Weighted clusters for the spin-1/2 XXZ model on the star lattice, J = (−1, −1), Δ = −2

Spins 1/2 sit on the infinite star lattice (3.12²). Its 2D cell has six sites (A1 to A6), and A6(0,−1) is A6 shifted by (0,−1) cells. Each cell's nine bonds form two symmetry classes:
class 1, J₁ = −1: A1–A2, A1–A3, A2–A3, A4–A5, A4–A6, A5–A6 (making triangles)
class 2, J₂ = −1: A1–A6(0,−1), A2–A4, A3–A5(−1,0) (making dimers)
H = Σ J (SˣᵢSˣⱼ + SʸᵢSʸⱼ + Δ SᶻᵢSᶻⱼ) counts each bond once, with Δ = −2 and ħ = 1. Bound the ground-state energy per site, e.

Bounds are rounded outwards (lower ones down, upper ones up). Gaps and percentages come from the printed numbers.

Let t₁, t₂ be the means of ⟨SˣSˣ + SʸSʸ⟩ over each class and z₁, z₂ those of ⟨SᶻSᶻ⟩ over each class. Then e = −t₁ − 0.5 t₂ + 2z₁ + z₂. One bond splits by its total Sᶻ, with levels −1, 0, 0.5. Term by term, e ≥ −(3/2) × 1 = −1.5000.

Any state bounds e from above. These repeat a unit along the given cell vectors, perhaps with commuting or disjoint gates on top, so that interval arithmetic can evaluate them on the infinite lattice.
optimized unit | repeated by | e ≤
six unentangled spins | (1,0) (0,1) | −0.4241
six spins with 9 commuting gates exp(−iθSᶻSᶻ), one a bond, in local axes | (1,0) (0,1) | −0.6300
one 12-site cluster | (1,0) (1,−2) | −0.6172
two 12-site clusters joined by six 4-site gates | (2,0) (0,2) | −0.6651

For Anderson's cluster bound, spread one cell's total couplings, −6 for t₁, −3 for t₂, 12 for z₁ and 6 for z₂, over the matching terms in a cluster, to make an operator W. Averaged over its symmetry copies, ⟨W⟩ = 6e in the ground state, so e ≥ λ/6 for its lowest eigenvalue λ. The weights can be tuned, and other terms added with weights that cancel over equivalent places, since neither changes that average. These are six of 39 clusters tried with tuned weights, each the best trade-off of bound and simplicity in its size range, except V, picked as a weaker contrast:
I, A1 with two of its three neighbours and two further sites: A1, A2, A3, A4, A5(−1,0)
II, a class-2 bond with its four neighbours and one further site: A1, A6(0,−1), A3, A2, A4(0,−1), A5(0,−1), A4
III, a class-2 bond with its four neighbours and three further sites: A1, A6(0,−1), A3, A2, A4(0,−1), A5(0,−1), A4, A5(−1,0), A2(0,−1)
IV, a class-1 triangle with its three neighbours and six further sites: A1, A2, A3, A4, A5(−1,0), A6(0,−1), A5, A6, A4(−1,0), A4(0,−1), A5(0,−1), A6(−1,0)
V, a dodecagon: A1, A2, A4, A5, A3(1,0), A1(1,0), A6(1,−1), A4(1,−1), A2(1,−1), A3(1,−1), A5(0,−1), A6(0,−1)
VI, A1 with its three neighbours and ten further sites: A1, A6(0,−1), A2, A3, A4(0,−1), A5(0,−1), A4, A5(−1,0), A5, A4(−1,0), A6, A6(−1,0), A2(0,−1), A3(1,−1)

The table has certified lower bounds on e, with the number of free weights in brackets. The gap is from a row's best bound to the best trial state's energy, relative to that energy's magnitude, 0.6651.
cluster | sites | bonds by class | equal weights | tuned weights | added pair terms | added four-site terms | gap | seconds
I | 5 | 3+2 | −0.7596 | −0.7446 (2) | −0.7408 (4) | −0.7408 (7) | 11% | 0.1
II | 7 | 6+2 | −0.7846 | −0.7192 (12) | −0.7072 (26) | −0.7054 (148) | 6.1% | 0.6
III | 9 | 6+4 | −0.7385 | −0.7061 (16) | −0.6996 (52) | not run | 5.2% | 1
IV | 12 | 12+3 | −0.8056 | −0.6972 (4) | −0.6971 (6) | not run | 4.8% | 1
V | 12 | 6+6 | −1.0468 | none free | none free | none free | 57% | 0.5
VI | 14 | 12+5 | −0.7670 | −0.6917 (16) | −0.6877 (64) | not run | 3.4% | 39
On VI, tuned weights close 74% of the gap from −0.7670 and added pair terms 3.9%. The 9 sites of III beat the 12 of V by 0.3472.

Number the sites of IV from 1 to 12. Each row's terms share its weight evenly.
for | terms | equal weight | mean in a ground state of that W | tuned weight
t₁ | 1–2, 1–3, 2–3 | −1.5 | 0.072 | −4.07
t₁ | 4–7, 4–8, 5–9, 5–12, 6–10, 6–11 | −3 | 0.141 | −2.29
t₁ | 7–8, 9–12, 10–11 | −1.5 | 0.478 | 0.36
t₂ | 1–6, 2–4, 3–5 | −3 | 0.452 | −3
z₁ | 1–2, 1–3, 2–3 | 3 | −0.047 | 6.6
z₁ | 4–7, 4–8, 5–9, 5–12, 6–10, 6–11 | 6 | −0.011 | 3.92
z₁ | 7–8, 9–12, 10–11 | 3 | −0.228 | 1.48
z₂ | 1–6, 2–4, 3–5 | 6 | −0.223 | 6
Equal weights let z₁ be −0.228 on 7–8 but −0.011 on the equivalent 4–7. Tuning gives these two terms the weights 0.49 and 0.65, and both means become −0.075 in a mixture of the tuned W's lowest states. For total Sᶻ = 0, 1, 2, 3, 4, W's lowest levels are −4.1829, −4.1452, −4.0001, −3.4486, −2.0166, and no other sector goes below the least of them. With these rounded weights, interval Cholesky factorization proves W ≥ −4.1829, so e ≥ −0.6972.

The best lower bound is the table's entry for VI with added pair terms, whose certificate isn't printed. So −0.6877 ≤ e ≤ −0.6651, which is 0.2410 to 0.2636 below the unentangled state's −0.4241. Diagonalizing 12 sites with periods (1,0) (1,−2) gives an uncertified −0.7017, which the lower bound rules out for the infinite lattice.
uncertified mean | optimum of cluster VI | best trial state | difference × coefficient in e
t₁ | 0.2388 | 0.2460 | −0.0072
t₂ | 0.3042 | 0.2832 | 0.0105
z₁ | −0.0753 | −0.0738 | 0.0030
z₂ | −0.1461 | −0.1300 | 0.0161
The last column adds up to 0.0224, which differs from cluster VI's gap of 0.0226 owing to rounding.

Retuning cluster IV, without added terms, at other values of Δ gives these bounds, beside its uncertified means:
Δ | e ≥ | t₁ | t₂ | z₁ | z₂
−3.5 | −0.9496 | 0.15 | 0.33 | −0.08 | −0.21
−3 | −0.8608 | 0.18 | 0.32 | −0.08 | −0.19
−2.5 | −0.7763 | 0.21 | 0.32 | −0.08 | −0.18
−1.5 | −0.6242 | 0.26 | 0.31 | −0.07 | −0.13
−1 | −0.5578 | 0.28 | 0.30 | −0.07 | −0.11
0 | −0.4463 | 0.30 | 0.29 | −0.06 | −0.06
Used as a trial state at another Δ, the original ground state has energy e + (−z₁ − 0.5 z₂)(Δ + 2), which can't be below that row's bound. Since e ≤ −0.6651, Δ = 0 gives z₁ + 0.5 z₂ ≤ (−0.4463 + 0.6651)/(−2) ≤ −0.109 and Δ = −3.5 gives z₁ + 0.5 z₂ ≥ (−0.9496 + 0.6651)/1.5 ≥ −0.190.